The best order of 6 unequal ions in a linear harmonic trap

6 classical particles move on the x axis: 2 of kind A (charge q = 1, trap energy 2x²), 1 of kind B (charge q = 2, trap energy x²), 1 of kind C (charge q = 2, trap energy 1.5x²) and 2 of kind D (charge q = 4, trap energy 0.5x²). A pair at distance r adds qq′/r. Find the order in the ground state, and enclose its energy E₀.

Bounds, including the cost of other orders, are rounded outwards (lower ones down, upper ones up), and the closest rival's energy down and its slack up. Percentages come from the printed bounds.

Clusters first. Write each trap energy as kx²/2. The k total 15, so Lagrange's identity bounds the trap energy below by Σ_pairs kk′r²/30, and each pair can be minimized alone.
pair | number | energy | best r | minimum
AA | 1 | (8/15)r² + 1/r | 0.979 | 1.5326
AB | 2 | (4/15)r² + 2/r | 1.554 | 1.9310
AC | 2 | (2/5)r² + 2/r | 1.357 | 2.2104
AD | 4 | (2/15)r² + 4/r | 2.466 | 2.4329
BC | 1 | (1/5)r² + 4/r | 2.154 | 2.7850
BD | 2 | (1/15)r² + 8/r | 3.915 | 3.0652
CD | 2 | (1/10)r² + 8/r | 3.42 | 3.5088
DD | 1 | (1/30)r² + 16/r | 6.214 | 3.8620
So E₀ ≥ 39.34. The sum of a triple's three such pair energies has the minimum (certified as below) AAB 5.704 (×1), AAC 6.383 (×1), AAD 6.568 (×2), BAC 7.079 (×2), BAD 7.430 (×4), CAD 8.176 (×4), DAD 8.842 (×2), BCD 9.626 (×2), DBD 10.121 (×1), DCD 10.903 (×1). Each pair lies in 4 triples, and dividing the total by 4 gives E₀ ≥ 39.94. The 15 clusters of 4, divided by 6, give 41.43. The 6 clusters of 5, divided by 4, give 42.82.

In a fixed order each pair energy is convex in x′ − x, so it lies above its tangent at trial positions, a constant force qq′/r². The particles then decouple. With G the net force on one from the others, minimizing kx²/2 − Gx gives E ≥ E_trial − Σ (kx − G)²/(2k) for that whole order. Take DBAACD at −3.4, −1.3, −0.4, 0.2, 1.1, 3.2. For each later particle, a row gives the distance, the pair energy and the force on that particle.
D₁ | 2.1, 3.81, 1.814 | 3, 1.333, 0.444 | 3.6, 1.111, 0.309 | 4.5, 1.778, 0.395 | 6.6, 2.424, 0.367
B₂ | 0.9, 2.222, 2.469 | 1.5, 1.333, 0.889 | 2.4, 1.667, 0.694 | 4.5, 1.778, 0.395
A₃ | 0.6, 1.667, 2.778 | 1.5, 1.333, 0.889 | 3.6, 1.111, 0.309
A₄ | 0.9, 2.222, 2.469 | 3, 1.333, 0.444
C₅ | 2.1, 3.81, 1.814
particle | G | kx | slack
D₁ | −3.329 | −3.4 | 0.0025
B₂ | −2.633 | −2.6 | 0.00027
A₃ | −1.063 | −1.6 | 0.036
A₄ | 1.063 | 0.8 | 0.0086
C₅ | 2.633 | 3.3 | 0.074
D₆ | 3.329 | 3.2 | 0.0083
The rows' pair energies sum to 10.456 + 7 + 4.111 + 3.555 + 3.81, and the trap adds 14.805. The minimum for DBAACD is therefore in [43.60, 43.74].

trial for DBAACD | lower | upper | gap/E₀
equal spacing 1.3 from −3.35, matched to the equilibrium | 16 | 52 | 82%
equilibrium rounded to 0.1 | 43.60 | 43.74 | 0.32%
equilibrium rounded to 0.01 | 43.7042 | 43.7097 | 0.013%
equilibrium rounded to 0.001 | 43.708939 | 43.708957 | 4.1×10⁻⁵%
Measured from the final upper bound, the cluster bounds leave 10%, 8.6%, 5.2% and 2.0%.

The closest rival, DAACBD, taken at −3, −0.9, −0.3, 0.4, 1.5, 3.6, has the unbalanced forces 0.09, 0.001, −0.435, 0.67, −0.149, −0.177, so it can't go below its energy less its slack, 45.078 − 0.124 = 44.954. Certifying all 90 orders (up to reflection) at their equilibria, in interval arithmetic, took 0.2 s. The table has the lowest 14 and the highest two.
rank | order | spacings | E, at least
1 | DBAACD | 2.09, 0.92, 0.58, 0.84, 2.16 | 43.708954
2 | DAACBD | 2.07, 0.59, 0.73, 1.07, 2.06 | 45.06
3 | DACABD | 2.07, 0.72, 0.73, 0.92, 2.08 | 45.12
4 | DABACD | 2.06, 0.69, 0.73, 0.84, 2.15 | 45.87
5 | DAABCD | 2.07, 0.59, 0.71, 0.97, 2.13 | 45.97
6 | DABCAD | 2.06, 0.68, 0.89, 0.69, 2.07 | 47.55
7 | BCAADD | 1.20, 0.80, 0.59, 1.35, 2.29 | 48.95
8 | BAACDD | 1.10, 0.57, 0.74, 1.53, 2.25 | 49.94
9 | BDAACD | 1.33, 1.18, 0.58, 0.85, 2.18 | 50.13
10 | BACADD | 1.09, 0.70, 0.73, 1.37, 2.28 | 50.14
11 | CBAADD | 1.01, 0.79, 0.58, 1.36, 2.29 | 50.55
12 | CAABDD | 0.93, 0.56, 0.76, 1.50, 2.23 | 51.28
13 | BDACAD | 1.31, 1.20, 0.73, 0.70, 2.10 | 51.77
14 | CABADD | 0.92, 0.68, 0.71, 1.37, 2.26 | 51.82
89 | ACBDDA | 0.59, 0.79, 1.07, 1.37, 0.67 | 76.57
90 | ABDDCA | 0.54, 0.98, 1.34, 0.96, 0.58 | 79.44
The first equilibrium's energy is at most 43.708955. So 43.708954 ≤ E₀ ≤ 43.708955, and the ground state is DBAACD. Any inequivalent order costs at least 1.3 more, about 3.0% of E₀.